The Hartree–Fock weight in methanesulfonic acid, from energy moments

Methanesulfonic acid, CH₄O₃S, has the SMILES CS(=O)(=O)O, whose order numbers its heavy atoms. The conformer taken has these (x, y, z) in Å: C1 (0.37, −0.34, 1.01), S2 (0.11, −0.03, −0.70), O3 (0.15, −1.29, −1.41), O4 (0.93, 1.08, −1.13), O5 (−1.42, 0.49, −0.65), H on C1 (1.37, −0.76, 1.11), H on C1 (0.30, 0.59, 1.57), H on C1 (−0.37, −1.06, 1.36), H on O5 (−1.45, 1.33, −1.15). Ĥ is the Coulomb Hamiltonian of 8 electrons (42 more are frozen) in 8 orbitals: 22a² 23a² 24a² 25a² of Hartree–Fock (RHF) in cc-pVDZ, and the span of their 4 most occupied MP2 natural virtuals. Its rounded integrals define a finite-basis problem, not the continuum one. Energies are in mEh, with totals counted from E(RHF) = −662.234 Eh. The Fock levels are 22a −519 (42% on O4), 23a −496, 24a −481 (38% on O3), 25a −472 (51% on O3), 26a 533, 27a 676, 28a 740 and 29a 1040. Percentages are uncertified weights of orbitals on atoms and, below, of vectors in excitations i → a of the RHF determinant (only the largest are listed).

ψ is the lowest of 1764 ¹A states (in C₁), with energy E₀. Bound w = |⟨Φ|ψ⟩|², for the RHF determinant Φ, from its Lanczos coefficients a_k (diagonal) and b_k, which encode its energy moments, and a sharp floor under the second level. Bounds are rounded outwards. Widths are taken from the printed bounds; other table entries, intermediate steps and diagnostics use unrounded values.

As exceptions, (V/D)², the share of the variance and the share of the slack come from the printed numbers.

The second ¹A level (82% 25a → 26a), rounded down, is β = 560. A verified Cholesky factorization of Ĥ − β plus a rank-one term proves that only ψ lies below it (this step needs the whole matrix, and is not timed below). So w is Φ's whole weight below 560. These are the heaviest excitations in ψ, each with the norm V and mean energy D of its part of ĤΦ, and the first-order weight (V/D)² (all uncertified):
excitation | coupling V | energy D | (V/D)² | weight in ψ
23a 25a → 26a 27a | 125 | 1674 | 0.0056 | 0.0036
23a 24a → 26a 29a | 93 | 2162 | 0.0019 | 0.0021
22a 25a → 27a 28a | 89 | 1896 | 0.0022 | 0.0018
23a² → 26a² | 71 | 1461 | 0.0024 | 0.0017
25a² → 27a² | 80 | 1674 | 0.0023 | 0.0016

Their V² make up 29% of the variance, b₁² = 389.27². With a₁ = 0, Cantelli's inequality gives w ≥ 560²/(560² + 389.27²) ≈ 0.674. Next, a₂ = 2153.26, so the Ritz values are 1076.63 ∓ √(1076.63² + 389.27²) = −68.21 and 2221.47. As E₀ is below the first, averaging (Ĥ − 2221.47)² in Φ gives w ≤ (389.27² + 2221.47²)/2289.68² ≈ 0.971 (Gauss). For the other side, the pivots of the Lanczos matrix minus β start from d₁ = −560, with d₂ = 2153.26 − 560 + 389.27²/560 = 1863.9. Closing the chain with a* = β + b₂²/d₂ = 560 + 579.97²/1863.9 = 740.5 makes β an eigenvalue, with the levels −82.9, 560 and 2416.6 (Gauss–Radau) and the lowest eigenvector (1, −0.2130, 0.1500). No spectrum with these moments has less weight below β (Chebyshev–Markov–Stieltjes), so w ≥ 1/(1 + 0.2130² + 0.1500²) ≈ 0.936.

Repeating this for 7 steps (16 ms to find a_k and b_k), the lowest levels also enclose E₀ (Lehmann, Ritz). The last column uses the uncertified w = 0.96591:
k | a_k | b_k | d_k | a* | E₀ ≥ | E₀ ≤ | w ≥ | w ≤ | width/(1 − w)
1 | 0 | 389 | −560 | 289 | −270.6 | 0 | 0.674 | 1 | 9.6
2 | 2153 | 580 | 1864 | 740 | −83.0 | −68.2 | 0.936 | 0.971 | 1.0
3 | 3570 | 1168 | 2829 | 1042 | −72.7 | −71.0 | 0.9624 | 0.9670 | 0.13
4 | 3213 | 1553 | 2170 | 1671 | −71.82 | −71.46 | 0.9649 | 0.9663 | 0.041
5 | 4383 | 1555 | 2712 | 1452 | −71.619 | −71.549 | 0.96573 | 0.96603 | 0.0088
6 | 3504 | 1899 | 2053 | 2317 | −71.592 | −71.569 | 0.96584 | 0.96596 | 0.0035
7 | 4445 | 1937 | 2128 | 2322 | −71.5842 | −71.5770 | 0.965886 | 0.965928 | 0.0012

At k = 3, 76% of the slack is in the lower bound, whose spectrum puts 0.0067 at 560. The true second level has 1.0×10⁻⁵, and the heaviest excited levels have 0.0041 at 1736 (7.4% 23a 25a → 28a²), 0.0024 at 1929 (11% 23a 24a → 27a 29a) and 0.0018 at 2222 (5.5% 24a² 25a → 26a² 28a), uncertified. Lowering β to 244 or 55 would leave w ≥ 0.953 or 0.899. Knowing E₀ = −71.58 would give Eckart's w ≥ 560/631.58 ≈ 0.886, and Gordon's w ≤ 1/(1 + (71.58/389.27)²) ≈ 0.968, and then [0.9622, 0.9662] at k = 2, [0.96545, 0.96598] at k = 3 and [0.96580, 0.96594] at k = 4.

Varying C1–S2 (moving its two sides rigidly), with new orbitals each time:
C1–S2 | b₁ | a₂ | b₂ | β | w ≥ (Cantelli) | w at k = 2 | w later | heaviest excitation
1.50 Å | 401 | 2197 | 585 | 575 | 0.672 | [0.936, 0.970] | [0.9623, 0.9666] at k = 3 | 0.31% 22a 25a → 27a 28a
1.76 Å | 389 | 2153 | 580 | 560 | 0.674 | [0.936, 0.971] | [0.9624, 0.9670] at k = 3 | 0.36% 23a 25a → 26a 27a
2.10 Å | 323 | 1839 | 562 | 391 | 0.594 | [0.917, 0.972] | [0.9606, 0.9652] at k = 4 | 0.69% 25a² → 26a²
2.40 Å | 319 | 1741 | 653 | 226 | 0.334 | [0.814, 0.970] | [0.9355, 0.9399] at k = 6 | 3.2% 25a² → 26a²
2.80 Å | 320 | 1657 | 732 | 125 | 0.132 | [0.612, 0.967] | [0.8625, 0.8660] at k = 9 | 9.6% 25a² → 26a²